Barta bounds for the 8iφ level of CH⁶⁺ at R = 10

An electron in ℝ³ has H = −½Δ − 6/r_A − 1/r_B in atomic units, with A and B fixed 10 apart. With ξ = (r_A+r_B)/10 and η = (r_B−r_A)/10, 8iφ is ρ³e^(3iφ)f(ξ)g(η), in cylindrical ρ and φ, where f has one node and g has 3 nodes. We enclose its energy E without any integral.

Bounds are rounded outwards (lower ones down, upper ones up). Gaps come from the printed bounds.

For E = −(1/50)p², 2r_Ar_B(H−E) acts on fg as the sum of
X = −(ξ²−1)∂² − 8ξ∂ + p²(ξ²−1) − 70ξ and Y = −(1−η²)∂² + 8η∂ + p²(1−η²) − 50η.
X's second eigenvalue α and Y's fourth β grow with p and cancel at 8iφ, so α + β ≥ 0 at some p proves E ≥ −(1/50)p². Barta's inequality, applied between the nodes, keeps them within the ranges of Xf/f and Yg/g for trial functions with the right numbers of nodes. These ratios have poles unless Xf and Yg vanish at the nodes.

From below, take p = 4.325, t = (ξ−1)/(ξ+1) in [0,1), and f = (ξ+1)^(4.093) e^(−4.325ξ)h(t). Then Xf/f has the term (8.65×8.093 − 70)ξ ≥ 0.00445, and the rest is −51.7765 − 29.0316t − [t(1−t)²h″ + (4 − 11.114t − 10.186t²)h′]/h. Put h = (t−0.302)exp(∫v dt) with v ≈ 0.9700, which makes Xf vanish at 0.302. That makes the rest
−42.4113 − 5.7123t + 9.8218t² − 0.9408t³,
whose turning and end values are −42.4113 at t = 0, −43.2666 at 0.30 and −39.2427 at 1. Adding the ξ term's 0.00445, α ≥ −43.263.
Put g = (η−0.034)(η−0.493)(η−0.792)exp(∫v dη) with v = ℓ + (η−0.034)(η−0.493)(η−0.792)(0.067), where ℓ ≈ 3.6221 + 0.3557η − 0.1088η² has the least degree that makes Yg vanish at 0.034, 0.493 and 0.792. Then Yg/g = 18.7056 − 50η − 18.7056η² − (1−η²)(13.4980 + 2.3926η − 1.0791η² + 0.3335η³ + 0.0905η⁴ − 0.0264η⁵ + 0.0045η⁶) + 8η(3.6212 + 0.3848η − 0.1972η² + 0.067η³) − (−38.1355 − 23.4877η − 1.5034η² + 1.0064η³ − 0.402η⁴), the last bracket coming from differentiating the factor (η−0.034)(η−0.493)(η−0.792). That is
43.3431 + 0.0649η + 0.4534η² − 0.5249η³ − 0.2315η⁴ + 0.3599η⁵ + 0.0860η⁶ − 0.0264η⁷ + 0.0045η⁸,
whose turning and end values are 43.7819 at η = −1, 43.3409 at −0.06 and 43.5288 at 1. So β ≥ 43.340, α + β ≥ 0.077, and E ≥ −(1/50)(4.325)² ≥ −0.3742. Here and below, coefficients are shown rounded, but each step and value uses the exact ones.

From above, take p = 4.26, and f = (ξ+1)^(4.215) e^(−4.26ξ)h(t). Then Xf/f has the term (8.52×8.215 − 70)ξ ≤ −0.0082, and the rest is −52.772 − 30.411t − [t(1−t)²h″ + (4 − 10.61t − 10.43t²)h′]/h. Put h = (t−0.3084)exp(∫v dt) with v ≈ 0.895, which makes Xf vanish at 0.3084. That makes the rest
−43.383 − 8.255t + 9.150t² − 0.802t³,
whose turning and end values are −43.383 at t = 0, −45.326 at 0.48 and −43.289 at 1. Adding the ξ term's −0.0082, α ≤ −43.29.
Put g = (η−0.033)(η−0.491)(η−0.791)exp(∫v dη) with v = ℓ + (η−0.033)(η−0.491)(η−0.791)(0.042), where ℓ ≈ 3.627 + 0.237η − 0.023η² has the least degree that makes Yg vanish at 0.033, 0.491 and 0.791. Then Yg/g = 18.148 − 50η − 18.148η² − (1−η²)(13.406 + 1.693η − 0.375η² + 0.265η³ + 0.028η⁴ − 0.007η⁵ + 0.002η⁶) + 8η(3.626 + 0.255η − 0.078η² + 0.042η³) − (−38.525 − 22.704η − 1.145η² + 0.358η³ − 0.252η⁴)
= 43.266 + 0.022η − 1.181η² + 0.445η³ + 0.185η⁴ + 0.271η⁵ + 0.026η⁶ − 0.007η⁷ + 0.002η⁸,
whose turning and end values are 41.566 at η = −1, 43.266 at 0.01, 42.927 at 0.81 and 43.030 at 1. So β ≤ 43.27, α + β ≤ −0.02, and E ≤ −(1/50)(4.26)² ≤ −0.3629.

At p = 4.325, α's floor −43.263 becomes −49.65 with the node 0.302 at 0.292 and −45.17 with the node 0.302 at 0.312. At p = 4.325, β's floor 43.340 becomes 35.00 with the node 0.034 at −0.016, −24.91 with the node 0.034 at 0.084, −129.38 with the node 0.493 at 0.443, −17.68 with the node 0.493 at 0.543, −51.73 with the node 0.792 at 0.742, −190.91 with the node 0.792 at 0.842 and 42.29 without the coefficient 0.067. Without (ξ+1)^(4.093), Xf/f would fall like −35.4ξ and give no bound.

Tuning p, the nodes and the polynomials in the two exponents, of the listed degrees in t and η, gives these bounds on E. It starts from a fit to the finite-difference results below. The slack is how far the floors lie under α and β at the true p.
degrees | lower | upper | gap/(−E) | slack under α, β | time
1, 3 | −0.3741 | −0.3646 | 2.6% | 0.2, 0.2 | 0.2 s
1, 4 | −0.3734 | −0.3647 | 2.3% | 0.2, 0.01 | 0.2 s
2, 5 | −0.37251 | −0.37206 | 0.12% | 0.05, 0.001 | 0.2 s
2, 6 | −0.37251 | −0.37207 | 0.12% | 0.05, 2×10⁻⁵ | 0.2 s
3, 7 | −0.372234 | −0.372182 | 0.014% | 0.0008, 2×10⁻⁵ | 0.3 s
4, 9 | −0.3722310 | −0.3722290 | 0.00054% | 0.0002, 1×10⁻⁶ | 0.3 s
5, 11 | −0.37222982 | −0.37222956 | 7.0×10⁻⁵% | 8×10⁻⁶, <10⁻⁶ | 0.5 s

Finite differences, uncertified, give E ≈ −0.372230 and α = −β ≈ −43.36, with f vanishing at t ≈ 0.304 and g vanishing at η ≈ 0.034, 0.493 and 0.792.